Entropy of a four-state model with exclusions up to second neighbours on the square lattice

Each site of the infinite square lattice is in one of the states a, b, c, d. Horizontal, vertical and diagonal neighbours may not form the pairs ad, bb, bc, cc or dd, in either order. All allowed configurations have weight 1. Bound κ = lim Z^(1/N), where Z sums these weights on a rectangle of N sites with free boundaries. The entropy per site is ln κ.

Bounds are rounded outwards (lower ones down, upper ones up), and the gaps between them come from the printed numbers.

Let λₙ and μₙ be the growth factors of Z per row on an open strip and on a cylinder, with rows of n sites. Building Z column by column instead uses a matrix S that is symmetric, because the weights are mirror symmetric. Rayleigh's principle for S, with half of a strip as trial vector, gives κ^(n−m) ≥ λₙ/λₘ for odd m < n, and tr Sⁿ gives κⁿ ≤ μₙ for even n (Calkin–Wilf).

Each growth factor is the top eigenvalue of a transfer matrix T. Rows equivalent under spatial symmetry or exchanging b with c form one class, as do those joined by a slash, which continue alike. Entry (i, j) sums the weights of all rows of class j that can follow one of class i. Rows that are forbidden, or that nothing can follow, are left out.

Strip of 1, on a, b, d: T = [1 2 0; 1 0 1; 0 2 0] has the characteristic factor x³ − x² − 4x + 2, so λ₁ ≈ 2.3429.
Strip of 2, on aa, ab: T = [1 4; 1 0], so λ₂ = (1 + √17)/2 ≈ 2.5616. Closing it changes nothing, so μ₂ = λ₂.
Strip of 3, on aaa, aab, aba/bab/bac: T = [1 4 6; 1 2 0; 1 0 0] has the characteristic factor x³ − 3x² − 8x + 12, so λ₃ ≈ 4.2217.
Cylinder of 3, on aaa, aab: T = [1 6; 1 0], so μ₃ = 3.
Strip of 4, on aaaa, aaab, aaba, abab/abac/baab/baac: T = [1 4 4 12; 1 2 2 0; 1 2 0 0; 1 0 0 0] maps (59, 24, 18, 10) to (347, 143, 107, 59), so 347/59 ≤ λ₄ ≤ 143/24. Numerically, λ₄ ≈ 5.9156.
Cylinder of 4, on aaaa, aaab, abab/abac: T = [1 8 8; 1 2 0; 1 0 0] has the characteristic factor x² − 2x − 16, so μ₄ = 1 + √17 ≈ 5.1231.
Strip of 5, on aaaaa, aaaab, aaaba, aabaa, aabab/aabac, abaab/abaac/ababa/abaca/babab/babac/bacab, baaab/baaac: T = [1 4 4 2 8 20 4; 1 2 2 2 4 0 0; 1 2 2 0 0 0 0; 1 4 0 0 0 0 4; 1 2 0 0 0 0 0; 1 0 0 0 0 0 0; 1 0 0 2 0 0 0] maps (53, 23, 14, 20, 11, 6, 10) to (489, 211, 127, 185, 99, 53, 93), so 53/6 ≤ λ₅ ≤ 93/10. Numerically, λ₅ ≈ 9.1481.

Each eigenvalue lies between a Rayleigh quotient and the largest ratio (Tv)ᵢ/vᵢ of a positive vector (Collatz–Wielandt), and what follows uses those enclosures unrounded, or the exact values. The table takes the best m, and gives the least gap so far in ln κ over the entropy, Δ ≈ 0.397 per site. The time at n = 5 includes finding μ₅.
n | m | κ ≥ | κ ≤ | gap/Δ | time
2 | 1 | 1.0933 | 1.6005 | 96% | <0.01 s
3 | 1 | 1.3423 | – | 44% | <0.01 s
4 | 3 | 1.4012 | 1.5045 | 18% | <0.01 s
5 | 3 | 1.4720 | – | 5.5% | 0.01 s
6 | 3 | 1.4654 | 1.4910 | 3.2% | 0.03 s
7 | 5 | 1.4808 | – | 1.7% | 0.03 s
8 | 5 | 1.4782 | 1.4882 | 1.3% | 1 s
9 | 7 | 1.4845 | – | 0.63% | 1 s

Parity matters here: λ₃/λ₂ = 1.648 exceeds κ and μ₃^(1/3) = 1.442 is below κ. The trial vector may also weight the states a, b, c, d along each side of the strip: (2, 1, 1, 0) lifts √(λ₃/λ₁) from 1.3423 to 1.4819, and (3, 0, 2, 2) lifts √(λ₅/λ₃) from 1.4720 to 1.4869.

Altogether 1.4869 ≤ κ ≤ 1.4882, so 0.39669 ≤ ln κ ≤ 0.39757. With activities exp(∓0.2) for state a, μ₈ gives κ ≤ 1.2585 and κ ≤ 1.7618. By convexity, with κ ≥ 1.4869, its share ρ of the sites obeys 0.833 ≤ ρ ≤ 0.849.